Moment hierarchy for the spin-1/2 Heisenberg model on a bond-depleted simple cubic lattice, J = (0.6, 1, −1)

Spins 1/2 sit on an infinite simple cubic lattice with 1/12 of its bonds removed. Its 3D cell has four sites (A1, A2, B1, B2), and A2(0,1,1) is A2 shifted by (0,1,1) cells. Each cell's eleven bonds form three symmetry classes:
class 1, J₁ = 0.6: A1–A2, A1–A2(0,1,1) (making chains)
class 2, J₂ = 1: B1–B2 (making dimers)
class 3, J₃ = −1: A1–B1(0,1,0), A1–B1(1,1,1), A1–B2, A1–B2(1,1,0), A2–B1, A2–B1(1,1,0), A2–B2(1,0,0), A2–B2(0,0,−1) (making sheets)
H = Σ J Sᵢ·Sⱼ counts each bond once, with ħ = 1. Bound the ground-state energy per site, e.

Bounds and proved ranges are rounded outwards (lower ends down, upper ends up), and a tiny safety margin can shift even round values. Gaps and percentages come from the printed numbers.

Let c₁, c₂, c₃ be the means of ⟨S·S⟩ over each class. Then e = 0.3 c₁ + 0.25 c₂ − 2c₃. Adding angular momenta shows c₂ ≥ −3/4 on a bond, −c₃ ≥ −1/4 on a bond and 2c₁ ≥ −1 on a two-arm star (A1, A2, A2(0,1,1)). Multiplying by 0.25, 2 and 0.15 and summing gives e ≥ −0.8375.

Any state bounds e from above. These repeat a unit along the given cell vectors, perhaps with commuting or disjoint gates on top, so that interval arithmetic can evaluate them on the infinite lattice.
optimized unit | repeated by | e ≤
eight unentangled spins | (1,1,0) (1,0,1) (0,1,1) | −0.6375 + 10⁻⁶
eight spins with 22 commuting gates exp(−iθSᶻSᶻ), one a bond, in local axes | (1,1,0) (1,0,1) (0,1,1) | −0.6627
one 16-site cluster | (1,2,1) (1,0,1) (1,0,−1) | −0.6622
one 16-site cluster joined by four 4-site gates | (1,2,1) (1,0,1) (1,0,−1) | −0.6654

The matrix ⟨P†Q⟩ over any list of operators is positive semidefinite in every state. A ground state averaged over symmetries keeps its energy, so entries can be equated under translations and 16 point operations, and many vanish or coincide by spin symmetries and time reversal. Optimizing over the remaining entries, or moments, is a semidefinite program, whose dual certificate is verified in interval arithmetic. Lists are centred on A1 and B1, with 1 included, and reach is the sum of an operator's sites' distances from the centre, in bonds. For example, with A1, A2, B2 as sites 0 to 2, the matrix's real part, summed over components, includes
P \ Q | S₀ | S₁ | S₂ | iS₀×S₁ | iS₀×S₂
S₀ | 3/4 | c₁ | c₃ | −c₁ | −c₃
S₁ | c₁ | 3/4 | ⟨S₁·S₂⟩ | c₁ | 0
S₂ | c₃ | ⟨S₁·S₂⟩ | 3/4 | 0 | c₃
iS₀×S₁ | −c₁ | c₁ | 0 | 3/8 − (1/2)c₁ | (1/2)⟨S₁·S₂⟩
iS₀×S₂ | −c₃ | 0 | c₃ | (1/2)⟨S₁·S₂⟩ | 3/8 − (1/2)c₃

rung | operators added (how many at each centre) | moments | e ≥ | relative gap to −0.6654 | uncertified c₁, c₂, c₃ | seconds
1 | Sᵢ to reach 1 (7+6) | 10 | −1.9126 | 187% | −0.75, −0.75, 0.75 | <0.1
2 | Sᵢ to reach 3 (63+59) | 103 | −1.9126 | 187% | −0.75, −0.75, 0.75 | <0.1
3 | Sᵢ·Sⱼ on bonds to reach 3 (32+29) | 179 | −0.7926 | 19% | −0.54, −0.57, 0.24 | 0.1
4 | Sᵢ×Sⱼ on bonds to reach 3 (32+29) | 327 | −0.7008 | 5.3% | −0.37, −0.47, 0.24 | 0.3
5 | rank-2 SᵢSⱼ on bonds to reach 3 (32+29) | 327 | −0.7008 | 5.3% | −0.37, −0.47, 0.24 | 0.3
6 | products of spins two steps apart to reach 2 (99+78) | 860 | −0.6845 | 2.9% | −0.35, −0.42, 0.24 | 1
7 | three-spin products to reach 2 (60+40) | 1041 | −0.6830 | 2.6% | −0.35, −0.42, 0.24 | 2
8 | Sᵢ to reach 4 (129+125); Sᵢ×Sⱼ on bonds to reach 5 (106+93); three-spin products to reach 4 (196+168) | 4489 | −0.6772 | 1.8% | −0.34, −0.41, 0.24 | 48
Rank 2 is the symmetric traceless part of the tensor product, and pairs two steps apart get all three products. Three-spin products live on connected triples, as Sᵢ(Sⱼ·Sₖ) and Sᵢ·(Sⱼ×Sₖ). The levels of a two-arm star require 2c₁ ≥ −1, but rungs 1, 2 and 3 have −1.50, −1.50 and −1.08. Rung 4 has −0.74.

Starting from rung 7's −0.6830, each group of operators is either dropped or extended by one shell, and the extensions' gains were used to choose rung 8:
operators | e ≥ if dropped | next reach (how many) | moments | e ≥ if extended
Sᵢ | −0.6925 | 4 (129+125) | 1885 | −0.6799
Sᵢ·Sⱼ on bonds | −0.6831 | 5 (106+93) | 1567 | −0.6829
Sᵢ×Sⱼ on bonds | −0.6868 | 5 (106+93) | 2073 | −0.6803
rank-2 SᵢSⱼ on bonds | −0.6830 | 5 (106+93) | 2599 | −0.6830
products of spins two steps apart | −0.6912 | not run | – | –
three-spin products | −0.6845 | 3 (164+136) | 1519 | −0.6818
Dropping Sᵢ costs most, 0.0095 or 54% of that rung's gap. Of the extensions that were run, that of Sᵢ gains most, 0.0031 or 18% of that rung's gap. Adding Sᵢ·Sⱼ on bonds gained 1.12 at first, but only 0.0001 of that is lost by dropping them now.

Rung 8 raises the −0.8375 worked out above to −0.6772, with a separate certificate that isn't printed. So −0.6772 ≤ e ≤ −0.6654, which is 0.0279 to 0.0397 below the unentangled state's −0.6375. Quantum Monte Carlo on 864 sites at temperature 1/40 gives an uncertified −0.6698 ± 0.0001, 63% of the way from the lower bound to the upper. Minimizing and maximizing a mean under rung 7 and e ≤ −0.6654 bounds it too.
symmetry-averaged mean | rung 8, uncertified | best trial state | proved range
c₁ | −0.337 | −0.316 | −0.403 to −0.263
c₂ | −0.412 | −0.385 | −0.537 to −0.290
c₃ | 0.236 | 0.237 | ≥ 0.209
S·S on A1–B1 (2 steps) | −0.266 | not run | −0.306 to −0.218
S·S on A1–A2(−1,0,0) (2 steps) | 0.237 | not run | ≥ 0.176
S·S on A1–A1(1,0,0) (3 steps) | −0.250 | not run | −0.308 to −0.165
S·S on A1–B1(1,0,0) (3 steps) | 0.237 | not run | not run
S·S on A1–A2(1,0,0) (4 steps) | 0.243 | not run | not run

At other values of the spin S, rung 7 and a state with commuting gates, its repeating unit and angles chosen afresh for each row, give these bounds, beside the rung's uncertified means, all divided by S²:
S | e/S² ≥ | e/S² ≤ | relative gap | c₁ | c₂ | c₃ | S·S on A1–B1
1 | −2.6286 | −2.5958 | 1.3% | −1.17 | −1.28 | 0.98 | −1.04
3/2 | −2.5998 | −2.5797 | 0.78% | −1.11 | −1.17 | 0.99 | −1.03
2 | −2.5864 | −2.5719 | 0.56% | −1.08 | −1.13 | 0.99 | −1.02
5/2 | −2.5787 | −2.5674 | 0.44% | −1.06 | −1.10 | 0.99 | −1.02
3 | −2.5737 | −2.5644 | 0.36% | −1.05 | −1.08 | 0.99 | −1.01